The saturation field of the spin-(1, ½, 3/2) Heisenberg strip of corner-sharing triangles with pendant spins

Each cell n ∈ ℤ has spins aₙ, bₙ and cₙ of lengths 1, ½ and 3/2 (ħ = 1), and

H = H₀ − h Sᶻ_total, with H₀ = Σₙ [−aₙ·bₙ − bₙ·aₙ₊₁ + aₙ·aₙ₊₁ + 2 bₙ·cₙ].

Bracket h_sat, the least h at which the polarized state is a ground state.

Bounds and percentage ranges are rounded outwards (lower ends down, upper ends up). Excesses come from the printed numbers.

The polarized state has ⟨H₀⟩ = −2 × 1/2 + 1 + 2 × 3/4 = 1.5 per cell. A magnon (one spin lowered by a step) of momentum k costs an eigenvalue of h + T, where the Hermitian matrix T has

T_aa = −1 + 2 cos k, T_bb = −1, T_cc = −1, T_ab = −0.5√2 (1 + e^(−ik)), T_ac = 0, T_bc = √3.

With u = cos k, det(h + T) = (h − 3)(h² + 2uh + u − 1). The largest root in h is the same at every k (a flat band). Below it a magnon lowers the energy, so h_sat ≥ h₁ = 3.

For each spin let ν = s − Sᶻ and β = S⁺/√(2s). Then, summing the quadratic form over sites, H = const + β†(h + T)β + V, with

V = Σₙ [−ν(aₙ)ν(bₙ) − ν(bₙ)ν(aₙ₊₁) + ν(aₙ)ν(aₙ₊₁) + 2 ν(bₙ)ν(cₙ) + (h − 1) ν(aₙ)(ν(aₙ) − 1)/2 + (h − 1) ν(cₙ)(ν(cₙ) − 1)/3].

At h = 3, with |A|² = A†A, β†(h + T)β = Σₙ [(1/6) |3b⁺ₙ + 2c⁺ₙ|² + (1/2) |a⁺ₙ − b⁺ₙ + a⁺ₙ₊₁|²]. Magnons attract through ν(aₙ)ν(bₙ) and ν(bₙ)ν(aₙ₊₁), so h₁ might not suffice.

N magnons that change H₀ by E prove h_sat ≥ −E/N. A site named twice is lowered twice. On Bloch sums of the magnon pairs b₁b₃, b₁c₃, c₁b₃ and c₁c₃ with momentum 0, H₀ changes by [[−2, √3, √3, 0], [√3, −2, 0, √3], [√3, 0, −2, √3], [0, √3, √3, −2]], with lowest level at most −5.4641, so h_sat ≥ 2.7320, not yet above h₁. Each row below limits the span from the first magnon to the last, in sites ordered a₁, b₁, c₁, a₂, …, which cramps the larger N.

N | greatest span | states | momentum | mean span | h_sat ≥ | above h₁?
2 | 48 | 146 | π | 2.4 | 3.1263 | yes
3 | 24 | 925 | 0 | 4.2 | 3.1258 | yes
4 | 12 | 1096 | π | 6.5 | 3.1111 | yes
5 | 8 | 857 | 0 | 6.5 | 2.9384 | no
6 | 6 | 472 | 0 | 5.4 | 2.2752 | no

The two magnons favour a₁b₁ (21%), b₁a₂ (21%) and a₁c₁ (11%), with the rest spread over other configurations.

From above, H is the sum of the translates of

K = −a₁·b₁ − b₁·a₂ + a₁·a₂ + 2 b₁·c₁ − h[(1/2) (aᶻ₁ + aᶻ₂) + bᶻ₁ + cᶻ₁],

whose polarized state lies below all its states with 1, 2, 3 and 4 magnons beyond h ≈ 3.000, 3.297, 3.000 and 2.133 respectively (no larger number needs more than the highest of these), so h_sat ≤ 3.297. Longer runs of sites, and added terms that cancel between translates, give these upper bounds:

best cluster tried of each length | equal shares | best terms added | excess over 3.1263 | time
a₁…a₂ | 3.297 | 3.297 | 5.5% | 0.09 s
a₁…b₂ | 4.970 | 3.274 | 4.7% | 0.1 s
a₁…c₂ | 3.635 | 3.268 | 4.5% | 0.7 s
a₁…a₃ | 3.466 | 3.195 | 2.2% | 6 s

So 3.1263 ≤ h_sat ≤ 3.195, which exceeds h₁ by 4.2 to 6.5%. The lower bound comes from the row with N = 2 and greatest span 48, and the upper from the row a₁…a₃, by separate certificates that are not printed.

With coupling g on bₙ·cₙ, the cluster a₁…a₃ confirms each h₁ as h_sat to 0.00001:

g | h₁ | reached at
0.5 | 3 | k = π
1 | 3 | k = π
3 | (3 + 3√5)/2 ≈ 4.8541 | k = 0
4 | (5 + √73)/2 ≈ 6.7720 | k = 0
6 | (9 + 3√17)/2 ≈ 10.6847 | k = 0